Rotating before bounding: seven Pauli strings on two qubits

Each site has a spin ½ with Pauli matrices X, Y, Z, and a string is a product of these. Enclose the lowest eigenvalue E₀ of
  (a) H = 2Z₁X₂ − 4Y₁X₂ + 3X₁Z₂ + 3Z₁Z₂ + 4X₁Y₂ + 3Z₁Y₂ − 3Y₁Y₂
  (b) H = −4Z₁X₂ − 3Y₁X₂ + 2X₁Z₂ + 2Z₁Z₂ + 4X₁Y₂ + 4Z₁Y₂ − 3Y₁Y₂
  (c) H = Z₁X₂ + 3Y₁X₂ + 4X₁Z₂ − Z₁Z₂ + 4X₁Y₂ − Z₁Y₂ + 4Y₁Y₂

Bounds, including intermediate ones, are rounded outwards (lower ones down, upper ones up). Percentages come from the rounded numbers as printed.

(a) A sum Σ aP of mutually anticommuting strings squares to Σ a², so it is at least −√(Σ a²). Splitting the terms into such groups,
  2Z₁X₂ − 4Y₁X₂ ≥ −√(4 + 16) = −2√5
  3X₁Z₂ + 3Z₁Z₂ ≥ −√(9 + 9) = −3√2
  4X₁Y₂ + 3Z₁Y₂ − 3Y₁Y₂ ≥ −√(16 + 9 + 9) = −√34
and E₀ ≥ −3√2 − 2√5 − √34 ≥ −14.5458.

A unitary U = exp(iθG/2) keeps the spectrum but changes this bound, so G and θ can be chosen to improve it. A string P that anticommutes with G becomes U†PU = cP + i·sPG, where c = cos θ and s = sin θ. G = X₂ with c = 0.6, s = 0.8 sends
  3X₁Z₂ → 1.8X₁Z₂ − 2.4X₁Y₂, 3Z₁Z₂ → 1.8Z₁Z₂ − 2.4Z₁Y₂, 4X₁Y₂ → 2.4X₁Y₂ + 3.2X₁Z₂, 3Z₁Y₂ → 1.8Z₁Y₂ + 2.4Z₁Z₂, −3Y₁Y₂ → −1.8Y₁Y₂ − 2.4Y₁Z₂
and gives H′ = 2Z₁X₂ − 4Y₁X₂ + 5X₁Z₂ + 4.2Z₁Z₂ − 0.6Z₁Y₂ − 1.8Y₁Y₂ − 2.4Y₁Z₂.
G = Y₂ with c = 0.6, s = 0.8 sends
  2Z₁X₂ → 1.2Z₁X₂ − 1.6Z₁Z₂, −4Y₁X₂ → −2.4Y₁X₂ + 3.2Y₁Z₂, 5X₁Z₂ → 3X₁Z₂ + 4X₁X₂, 4.2Z₁Z₂ → 2.52Z₁Z₂ + 3.36Z₁X₂, −2.4Y₁Z₂ → −1.44Y₁Z₂ − 1.92Y₁X₂
and gives H″ = 4.56Z₁X₂ + 0.92Z₁Z₂ − 4.32Y₁X₂ + 1.76Y₁Z₂ + 3X₁Z₂ + 4X₁X₂ − 0.6Z₁Y₂ − 1.8Y₁Y₂.

Grouping again,
  4X₁X₂ + 4.56Z₁X₂ − 4.32Y₁X₂ ≥ −7.447
  3X₁Z₂ + 0.92Z₁Z₂ + 1.76Y₁Z₂ ≥ −3.598
  −0.6Z₁Y₂ − 1.8Y₁Y₂ ≥ −1.898
so E₀ ≥ −12.943.

For an upper bound, use the original H and take the state (unnormalized, with Z = 1 on ↑):
  2|↑↑⟩ − 6|↑↓⟩ + (−3 − 5i)|↓↑⟩ + (−1 − i)|↓↓⟩ on sites 1 and 2, with ⟨X₁Y₂⟩ = ⟨Z₁Z₂⟩ = −16/19, ⟨X₁Z₂⟩ = −6/19, ⟨Y₁X₂⟩ = 14/19, ⟨Y₁Y₂⟩ = 10/19, ⟨Z₁X₂⟩ = −10/19, ⟨Z₁Y₂⟩ = 1/19
This gives ⟨H⟩ = 2·(−10/19) − 4·(14/19) + 3·(−6/19) + 3·(−16/19) + 4·(−16/19) + 3·(1/19) − 3·(10/19) = −233/19 ≤ −12.2631.

Hence −12.943 ≤ E₀ ≤ −12.2631, a gap of 5.5% of the trial energy's depth below the spectrum's mean (at 0). Numerically (uncertified) E₀ ≈ −12.3188, so the lower bound has 92% of the slack.

(b) Grouping the terms,
  −4Z₁X₂ − 3Y₁X₂ ≥ −√(16 + 9) = −5
  2X₁Z₂ + 2Z₁Z₂ ≥ −√(4 + 4) = −2√2
  4X₁Y₂ + 4Z₁Y₂ − 3Y₁Y₂ ≥ −√(16 + 16 + 9) = −√41
and E₀ ≥ −5 − 2√2 − √41 ≥ −14.2316.

G = X₂ with c = 0.96, s = −0.28 sends
  2X₁Z₂ → 1.92X₁Z₂ + 0.56X₁Y₂, 2Z₁Z₂ → 1.92Z₁Z₂ + 0.56Z₁Y₂, 4X₁Y₂ → 3.84X₁Y₂ − 1.12X₁Z₂, 4Z₁Y₂ → 3.84Z₁Y₂ − 1.12Z₁Z₂, −3Y₁Y₂ → −2.88Y₁Y₂ + 0.84Y₁Z₂
and gives H′ = −4Z₁X₂ − 3Y₁X₂ + 0.8X₁Z₂ + 4.4X₁Y₂ + 0.8Z₁Z₂ + 4.4Z₁Y₂ − 2.88Y₁Y₂ + 0.84Y₁Z₂.
G = X₁ with c = 0.6, s = −0.8 sends
  −4Z₁X₂ → −2.4Z₁X₂ − 3.2Y₁X₂, −3Y₁X₂ → −1.8Y₁X₂ + 2.4Z₁X₂, 0.8Z₁Z₂ → 0.48Z₁Z₂ + 0.64Y₁Z₂, 4.4Z₁Y₂ → 2.64Z₁Y₂ + 3.52Y₁Y₂, −2.88Y₁Y₂ → −1.728Y₁Y₂ + 2.304Z₁Y₂, 0.84Y₁Z₂ → 0.504Y₁Z₂ − 0.672Z₁Z₂
and gives H″ = −5Y₁X₂ + 0.8X₁Z₂ + 4.4X₁Y₂ − 0.192Z₁Z₂ + 1.144Y₁Z₂ + 4.944Z₁Y₂ + 1.792Y₁Y₂.

Grouping again,
  −5Y₁X₂ + 1.144Y₁Z₂ ≥ −5.13
  0.8X₁Z₂ − 0.192Z₁Z₂ ≥ −0.823
  4.4X₁Y₂ + 4.944Z₁Y₂ + 1.792Y₁Y₂ ≥ −6.857
so E₀ ≥ −12.81.

For an upper bound, use the original H and take the state:
  (2 + i)|↑↑⟩ + 7|↑↓⟩ + (2 + 7i)|↓↑⟩ + (−2 − 2i)|↓↓⟩ on sites 1 and 2, with ⟨X₁Y₂⟩ = −102/115, ⟨X₁Z₂⟩ = 10/23, ⟨Y₁X₂⟩ = 94/115, ⟨Y₁Y₂⟩ = 8/23, ⟨Z₁X₂⟩ = 64/115, ⟨Z₁Y₂⟩ = −34/115, ⟨Z₁Z₂⟩ = −89/115
This gives ⟨H⟩ = −4·(64/115) − 3·(94/115) + 2·(10/23) + 2·(−89/115) + 4·(−102/115) + 4·(−34/115) − 3·(8/23) = −256/23 ≤ −11.1304.

Hence −12.81 ≤ E₀ ≤ −11.1304, a gap of 15% of the trial energy's depth below the spectrum's mean (at 0). Numerically E₀ ≈ −11.1756, so the lower bound has 97% of the slack.

(c) Grouping the terms,
  Z₁X₂ − Z₁Z₂ − Z₁Y₂ ≥ −√(1 + 1 + 1) = −√3
  3Y₁X₂ + 4Y₁Y₂ ≥ −√(9 + 16) = −5
  4X₁Z₂ + 4X₁Y₂ ≥ −√(16 + 16) = −4√2
and E₀ ≥ −5 − 4√2 − √3 ≥ −12.3890.

G = Y₁ with c = 0.96, s = −0.28 sends
  Z₁X₂ → 0.96Z₁X₂ − 0.28X₁X₂, 4X₁Z₂ → 3.84X₁Z₂ + 1.12Z₁Z₂, −Z₁Z₂ → −0.96Z₁Z₂ + 0.28X₁Z₂, 4X₁Y₂ → 3.84X₁Y₂ + 1.12Z₁Y₂, −Z₁Y₂ → −0.96Z₁Y₂ + 0.28X₁Y₂
and gives H′ = 0.96Z₁X₂ − 0.28X₁X₂ + 3Y₁X₂ + 4.12X₁Z₂ + 0.16Z₁Z₂ + 4.12X₁Y₂ + 0.16Z₁Y₂ + 4Y₁Y₂.
G = Z₁ with c = 0.6, s = 0.8 sends
  −0.28X₁X₂ → −0.168X₁X₂ − 0.224Y₁X₂, 3Y₁X₂ → 1.8Y₁X₂ − 2.4X₁X₂, 4.12X₁Z₂ → 2.472X₁Z₂ + 3.296Y₁Z₂, 4.12X₁Y₂ → 2.472X₁Y₂ + 3.296Y₁Y₂, 4Y₁Y₂ → 2.4Y₁Y₂ − 3.2X₁Y₂
and gives H″ = 0.96Z₁X₂ − 2.568X₁X₂ + 1.576Y₁X₂ + 2.472X₁Z₂ + 3.296Y₁Z₂ + 0.16Z₁Z₂ − 0.728X₁Y₂ + 5.696Y₁Y₂ + 0.16Z₁Y₂.

Grouping again,
  −2.568X₁X₂ + 2.472X₁Z₂ − 0.728X₁Y₂ ≥ −3.639
  0.96Z₁X₂ + 0.16Z₁Z₂ + 0.16Z₁Y₂ ≥ −0.987
  1.576Y₁X₂ + 3.296Y₁Z₂ + 5.696Y₁Y₂ ≥ −6.767
so E₀ ≥ −11.393.

For an upper bound, use the original H and take the state:
  6|↑↑⟩ + (1 − i)|↑↓⟩ − 2|↓↑⟩ + (3 − 5i)|↓↓⟩ on sites 1 and 2, with ⟨X₁Y₂⟩ = −14/19, ⟨X₁Z₂⟩ = ⟨Y₁Y₂⟩ = −10/19, ⟨Y₁X₂⟩ = −16/19, ⟨Z₁X₂⟩ = 6/19, ⟨Z₁Y₂⟩ = −8/19, ⟨Z₁Z₂⟩ = 16/19
This gives ⟨H⟩ = 6/19 + 3·(−16/19) + 4·(−10/19) − 16/19 + 4·(−14/19) + 8/19 + 4·(−10/19) = −186/19 ≤ −9.7894.

Hence −11.393 ≤ E₀ ≤ −9.7894, a gap of 16% of the trial energy's depth below the spectrum's mean (at 0). Numerically E₀ ≈ −9.8301, so the lower bound has 97% of the slack.